Bounds from concavity in the Hubbard model on the frustrated diamond chain at n = 2/3

Spin-½ electrons move on an infinite one-dimensional lattice with sites A, B and C in each cell. Each cell's bonds, with the far end's cell offset in brackets, are of two types:
  α (sides): A–B, A–C, B–A(1), C–A(1), with t = 1
  β (short diagonals): B–C, with t = 0.3
Coordination numbers are 4 for A, and 3 for B and C.

  H = −Σ_bonds t T_ij + Σ_sites U d_i,

with T_ij = Σ_σ (c†_iσ c_jσ + h.c.), n_i = n_i↑ + n_i↓ and d_i = n_i↑ n_i↓. Here U = 16. There are n = 2/3 electrons per site, or 2 per cell, and e is the ground-state energy per site. What do energy bounds at other values of U prove about w = ⟨∂H/∂U⟩ per site, in any ground state at U = 16?

Bounds on e and w are rounded outwards (lower ones down, upper ones up). Gaps come from the printed numbers.

Here w = (1/3)⟨d_i on A⟩ + (2/3)⟨d_i on B and C⟩, averaged over equivalent terms. The ground state at U = 16 is a trial state at any other U, so e(U) ≤ e(16) + (U − 16)w. A lower bound at a larger U therefore limits w from below, and one at a smaller U from above.

Lower bounds come from Anderson's argument. In a symmetry-averaged state equivalent terms have equal means, so one cell of H − μ Σ n_i has the same mean as any cluster operator h with the same total coefficient for each type of term. That mean is at least the lowest level of h over all particle numbers. The equivalent sites are B ~ C. The coefficients are optimized on the sites A0 B0 C0 A1, and then on A0 B0 C0 A1 B1 C1 A2 B2, there with T_ij and S_i·S_j allowed on further pairs (S_i the spin at i), in 34 s a point. Sites are named by position, so B1 is site B of cell 1. Upper bounds are from matrix-product states of bond dimension up to 56. The gap between the two is given relative to the energy that the upper bound gains over uncorrelated sites, filled at random so as to minimize just the on-site terms. These have energy 0.

At U = 16, with sites numbered from 1 as listed, the coefficients on four sites, at μ = 1.33, round to
  h = −4(T_12 + T_13 + T_24 + T_34)/4 − 0.3 T_23 + 16(d_1 + d_4)/2 + 32(d_2 + d_3)/2 − 1.33(n_1 + n_4)/2 − 2.66(n_2 + n_3)/2.
With 0, 1, 2, … electrons the lowest levels are about 0.00, −3.20, −5.394, −5.392, −4.98, 2.18, 10.15, 25.05, 40.02. The proved minimum gives e ≥ [−5.3939 + 1.33 × 2]/3 = −0.9113. A separate certificate, not shown, has less rounded coefficients, and its own minimum over all particle numbers gives −0.9110.

At U = 32, the coefficients on four sites, at μ = 1.47, round to
  h = −4(T_12 + T_13 + T_24 + T_34)/4 − 0.3 T_23 + 32(d_1 + d_4)/2 + 64(d_2 + d_3)/2 − 1.47(n_1 + n_4)/2 − 2.94(n_2 + n_3)/2.
The levels are about 0.00, −3.32, −5.467, −5.470, −4.94, 10.22, 25.86, 56.35, 87.18. The proved minimum gives e ≥ [−5.4696 + 1.47 × 2]/3 = −0.8432. A separate certificate with less rounded coefficients gives −0.8429.

The table's other lower bounds, including all those on 8 sites, come from separate certificates that are not shown. Unless stated otherwise, what follows uses the better lower bound in each row.
U | lower bound, 4 sites | lower bound, 8 sites | upper bound | gap
0 | −1.4371 | −1.3616 | – | –
4 | −1.1504 | −1.0545 | – | –
8 | −1.0184 | −0.9343 | −0.9026 | 3.5%
12 | −0.9509 | −0.8767 | – | –
16 | −0.9110 | −0.8436 | −0.8193 | 3.0%
24 | −0.8667 | −0.8074 | – | –
32 | −0.8429 | −0.7880 | −0.7692 | 2.4%
48 | −0.8179 | −0.7678 | – | –
64 | −0.8050 | −0.7573 | – | –

The chords from U = 16 are:
  to 0: w ≤ (−0.8193 + 1.3616)/16 ≤ 0.034
  to 4: w ≤ (−0.8193 + 1.0545)/12 ≤ 0.020
  to 8: w ≤ (−0.8193 + 0.9343)/8 ≤ 0.015
  to 12: w ≤ (−0.8193 + 0.8767)/4 ≤ 0.015
  to 24: w ≥ (−0.8074 + 0.8193)/8 ≥ 0.001
  to 32: w ≥ (−0.7880 + 0.8193)/16 ≥ 0.001
  to 48: w ≥ (−0.7678 + 0.8193)/32 ≥ 0.001
  to 64: w ≥ (−0.7573 + 0.8193)/48 ≥ 0.001
So 0.001 ≤ w ≤ 0.015, from U = 32 and 12. The trial state has 0.006 (uncertified). With four sites the range is 0.000 to 0.025.

At U = 8 the best chords go to 16 and 4: w ≥ (−0.8436 + 0.9026)/8 ≥ 0.007 and w ≤ (−0.9026 + 1.0545)/4 ≤ 0.038, against 0.018 in the trial state.
At U = 32 the best chords go to 64 and 16: w ≥ (−0.7573 + 0.7692)/32 ≥ 0.000 and w ≤ (−0.7692 + 0.8436)/16 ≤ 0.005, against 0.002 in the trial state.
Thus w falls by at least 0.002 from U = 8 to 32. Concavity also fills in the table: e(20) is at least the average of −0.8436 and −0.8074, so at least −0.8255, and at most −0.8193 + 4 × (0.015) ≤ −0.7593.